Four electrons in a triple well, in one dimension

Four electrons (ħ = m = 1) move in the continuum on the whole line, in the potential v(x) = −4 exp(−(x + 2.75)²/0.5625) − 5 exp(−(x + 0.25)²/0.5625) − 5 exp(−(x − 2.75)²/0.5625). They have the softened Coulomb repulsion w(r) = 0.5/√(r² + 0.0625). E is the lowest singlet, and E′ the lowest triplet.

Bounds, including those on v, orbital energies and Onsager's cost, are rounded outwards (lower ones down, upper ones up). Gaps come from the printed numbers.

Cutting the line at ±7 with Neumann conditions can only lower E, and v ≥ −0.001 outside. With one, two, three or four electrons out there, their repulsion dropped and the rest bounded as below, the energy is at least −8.469 − 0.001 = −8.470, −6.290 − 2 × 0.001 = −6.292, −3.244 − 3 × 0.001 = −3.247 or −4 × 0.001 = −0.004. So a lower bound for |x| < 7 holds on the whole line, up to −8.470.

Inside the cuts, orbitals 1 to 7 have energies of at least −3.244, −3.218, −2.454, −0.706, −0.443, −0.043, 0.113. Dropping w gives E ≥ −2 × 3.244 − 2 × 3.218 = −12.924.

Onsager: w is positive definite, so the four electrons with countercharges 0.5, 1 and 1.2 at −2.75, −0.25 and 2.75 have energy ≥ 0, self-terms included. In place of their repulsion, v gains 0.5w(|x + 2.75|) + w(|x + 0.25|) + 1.2w(|x − 2.75|), at a cost of ½(4 + 0.5² + 1² + 1.2²)w(0) + 0.5w(2.5) + 1.2w(3) + 0.6w(5.5) ≤ 7.044. The new levels inside the cuts give E ≥ −2 × 1.658 − 2 × 1.479 − 7.044 = −13.318, worse than dropping w.

A preliminary trial state gives E ≤ −10.29. Bazley's inequality w ≥ P[P(w + c)⁻¹P]⁻¹P − c holds for any projection P and shift c > 0. If P keeps the orbital products with energy under the cutoff −10.29 + 6c, all others stay at or above −10.29, and a finite matrix gives the bound. Projected singly, the pairs in the orbitals (1,1,2,2), even or odd under exchange, would trade means for harmonic means:
pair | number | ⟨w⟩ | 1/⟨1/(w + 0.02)⟩ − 0.02
(1,1) even | 1 | 0.688 | 0.306
(1,2) odd | 3 | 0.618 − 0.445 ≈ 0.173 | 0.166
(1,2) even | 1 | 0.618 + 0.445 ≈ 1.063 | 0.673
(2,2) even | 1 | 0.699 | 0.304
First order is about −12.924 + 0.688 + 3 × 0.173 + 1.063 + 0.699 ≈ −9.955. The cutoff −10.17 keeps eight singlets and gives −10.573. The best trial state's main configurations in the first eight orbitals have these uncertified weights.
orbitals | energy | in that matrix's lowest state | in the best trial state (hard-wall orbitals)
(1,2,2,3) | −3.244 − 2 × 3.218 − 2.454 = −12.134 | 0.3889 | 0.4441
(1,1,2,3) | −2 × 3.244 − 3.218 − 2.454 = −12.160 | 0.2841 | 0.4338
(1,1,2,2) | −2 × 3.244 − 2 × 3.218 = −12.924 | 0.3255 | 0.1123
(1,2,3,7) | −3.244 − 3.218 − 2.454 + 0.113 = −8.803 | left out | 0.0008
(2,2,3,3) | −2 × 3.218 − 2 × 2.454 = −11.344 | 0.0005 | 0.0007
(1,2,3,3) | −3.244 − 3.218 − 2 × 2.454 = −11.370 | 0.0006 | 0.0006
all others | – | 0.0004 | 0.0077

Rayleigh–Ritz with walls at ±7 gives upper bounds, and gaps are relative to w's effect, 2.61.
c | cutoff | Neumann states | lower | upper | gap | time
0.02 | −10.17 | 8 | −10.58 | −10.27 | 12% | 50 ms
0.2 | −9.09 | 24 | −10.51 | −10.27 | 9.2% | 80 ms
0.5 | −7.29 | 78 | −10.43 | −10.29 | 5.4% | 0.15 s
1 | −4.29 | 407 | −10.365 | −10.306 | 2.3% | 0.45 s
1.5 | −1.29 | 1211 | −10.344 | −10.310 | 1.3% | 2.2 s
With fewer states, Neumann cuts at ±3 give −11.719 inside but only −17.900 outside, and walls there give −6.714. Neumann cuts at ±5 give −10.366 inside and −8.469 outside, and walls there give −10.303. Altogether −10.344 ≤ E ≤ −10.310.

The same method encloses the other state.
state | bound without w (inside the cuts) | main orbitals and weight | lower | upper | minus E
lowest triplet | −12.160 | (1,1,2,3), 51% | −10.320 | −10.287 | [−0.010, 0.057]

Other repulsions give:
w | E | E′ − E (≥ 0 by Lieb–Mattis)
0.05/√(r² + 0.0625) | [−12.6283, −12.6268] | [0.6613, 0.6644]
0.125/√(r² + 0.0625) | [−12.1931, −12.1858] | [0.5011, 0.5159]
0.25/√(r² + 0.0625) | [−11.503, −11.462] | [0.232, 0.297]
0.75/√(r² + 0.0625) | [−9.477, −9.393] | [0, 0.107]